A trapped particle with a non-parabolic dispersion

(a) A particle on the line has the energy K + x², with ħ = 1 and K = p⁴ + 2p² − 9p, where p is its momentum. Enclose its lowest level, written E₀.
(b) As in (a), with K = p⁴ + 4p² − 9p.

Bounds are rounded outwards (lower ones down, upper ones up). Gaps and percentages come from the rounded numbers as printed.

(a) In momentum space the trap acts as the kinetic energy and K as the potential. Renaming p as x gives H = −d²/dx² + V. Here V = x⁴ + 2x² − 9x.

For real W(x), integrating ‖ψ′ + Wψ‖² by parts gives H = A†A + U, with A = d/dx + W and U = V + W′ − W². As A†A ≥ 0, E₀ ≥ inf U, and a number lies under U if the difference can be written with no negative term.

With W = ax², U = (1 − a²)x⁴ + 2x² + (2a − 9)x, and inf U is largest near a = 0.685. For W = x²/2,
  W′ = x and W² = x⁴/4
  U = 3x⁴/4 + 2x² − 8x
  U + 16/3 = 3x⁴/4 + 2x² − 8x + 16/3 = (3/4)(x² − 4/3)² + 4(x − 1)² ≥ 0
so E₀ ≥ −16/3 > −5.334.

With W = bx + a, U = x⁴ + (2 − b²)x² − (2ab + 9)x + b − a², and inf U is largest near a = −2.12 and b = 2.12. For W = 2x − 2,
  W′ = 2 and W² = 4x² − 8x + 4
  U = x⁴ − 2x² − x − 2
  U + 65/16 = x⁴ − 2x² − x + 33/16 = (x² − 5/4)² + (1/2)(x − 1)² ≥ 0
so E₀ ≥ −65/16 > −4.063.

Upper bound. The mean energy of any trial state is at least E₀. Take ψ = φ = e^(−3(x − 11/12)²/2), so that ψ′/φ = 11/4 − 3x. Averaging over the normalized φ², x is Gaussian with mean 11/12 and variance 1/6, so ⟨x⟩ = 11/12, ⟨x²⟩ = 145/144 and ⟨x⁴⟩ = 33793/20736. Then
  kinetic = ⟨9x² − 33x/2 + 121/16⟩ = 145/16 − 121/8 + 121/16 = 3/2
  potential = ⟨x⁴ + 2x² − 9x⟩ = 33793/20736 + 145/72 − 33/4 = −95519/20736
and E₀ ≤ 3/2 − 95519/20736 < −3.106.

So −4.063 ≤ E₀ ≤ −3.106, a gap of 33% of the zero-point energy (2.89). Numerically (uncertified) E₀ ≈ −3.1392. On the same scale the lower bounds −5.334 and −4.063 miss it by 76% and 32%, and the upper by 1.1%.

(b) Here V = x⁴ + 4x² − 9x.

With W = ax², U = (1 − a²)x⁴ + 4x² + (2a − 9)x, and inf U is largest near a = 1.00. For W = x²,
  W′ = 2x and W² = x⁴
  U = 4x² − 7x
  U + 49/16 = 4x² − 7x + 49/16 = 4(x − 7/8)² ≥ 0
so E₀ ≥ −49/16 > −3.063.

With W = bx + a, U = x⁴ + (4 − b²)x² − (2ab + 9)x + b − a², and inf U is largest near a = −1.89 and b = 2.38. For W = 7x/3 − 11/6,
  W′ = 7/3 and W² = 49x²/9 − 77x/9 + 121/36
  U = x⁴ − 13x²/9 − 4x/9 − 37/36
  U + 39/20 = x⁴ − 13x²/9 − 4x/9 + 83/90 = (x² − 5/6)² + (2/9)(x − 1)² + 1/180 ≥ 0
so E₀ ≥ −39/20 = −1.95.

With W = kx² + bx + a, U = (1 − k²)x⁴ − 2bkx³ + (−2ak − b² + 4)x² + (−2ab + 2k − 9)x + b − a², and inf U is largest near a = −1.82, b = 1.97 and k = 0.531. For W = x²/2 + 2x − 11/6,
  W′ = x + 2 and W² = x⁴/4 + 2x³ + 13x²/6 − 22x/3 + 121/36
  U = 3x⁴/4 − 2x³ + 11x²/6 − 2x/3 − 49/36
  U + 13/9 = 3x⁴/4 − 2x³ + 11x²/6 − 2x/3 + 1/12 = (3/4)(x − 1/3)²(x − 1)² ≥ 0
so E₀ ≥ −13/9 > −1.445.

Upper bound. Take ψ = φ = e^(−3(x − 3/4)²/2), so that ψ′/φ = 9/4 − 3x. Averaging over the normalized φ², x is Gaussian with mean 3/4 and variance 1/6, so ⟨x⟩ = 3/4, ⟨x²⟩ = 35/48 and ⟨x⁴⟩ = 739/768. Then
  kinetic = ⟨9x² − 27x/2 + 81/16⟩ = 105/16 − 81/8 + 81/16 = 3/2
  potential = ⟨x⁴ + 4x² − 9x⟩ = 739/768 + 35/12 − 27/4 = −735/256
and E₀ ≤ 3/2 − 735/256 = −351/256 < −1.371.

A more flexible state does better. Take ψ = (1 − 2x/5)φ with φ = e^(−6(x − 1)²/5), so that ψ′/φ = 24x²/25 − 84x/25 + 2. Averaging over the normalized φ², x is Gaussian with mean 1 and variance 5/24, so ⟨x⟩ = 1, ⟨x²⟩ = 29/24, ⟨x³⟩ = 13/8, ⟨x⁴⟩ = 457/192, ⟨x⁵⟩ = 239/64 and ⟨x⁶⟩ = 28633/4608. Then
  norm = ⟨4x²/25 − 4x/5 + 1⟩ = 29/150 − 4/5 + 1 = 59/150
  kinetic = ⟨576x⁴/625 − 4032x³/625 + 9456x²/625 − 336x/25 + 4⟩ = 1371/625 − 6552/625 + 11426/625 − 336/25 + 4 = 69/125
  potential = ⟨4x⁶/25 − 4x⁵/5 + 41x⁴/25 − 116x³/25 + 56x²/5 − 9x⟩ = 28633/28800 − 239/80 + 18737/4800 − 377/50 + 203/15 − 9 = −31577/28800
and E₀ ≤ (69/125 − 31577/28800)/(59/150) < −1.384.

So −1.445 ≤ E₀ ≤ −1.384, a gap of 2.1% of the zero-point energy (2.85). Numerically (uncertified) E₀ ≈ −1.3900. On the same scale the lower bounds −3.063, −1.950 and −1.445 miss it by 59%, 20% and 1.9%, and the upper bounds −1.371 and −1.384 by 0.67% and 0.21%.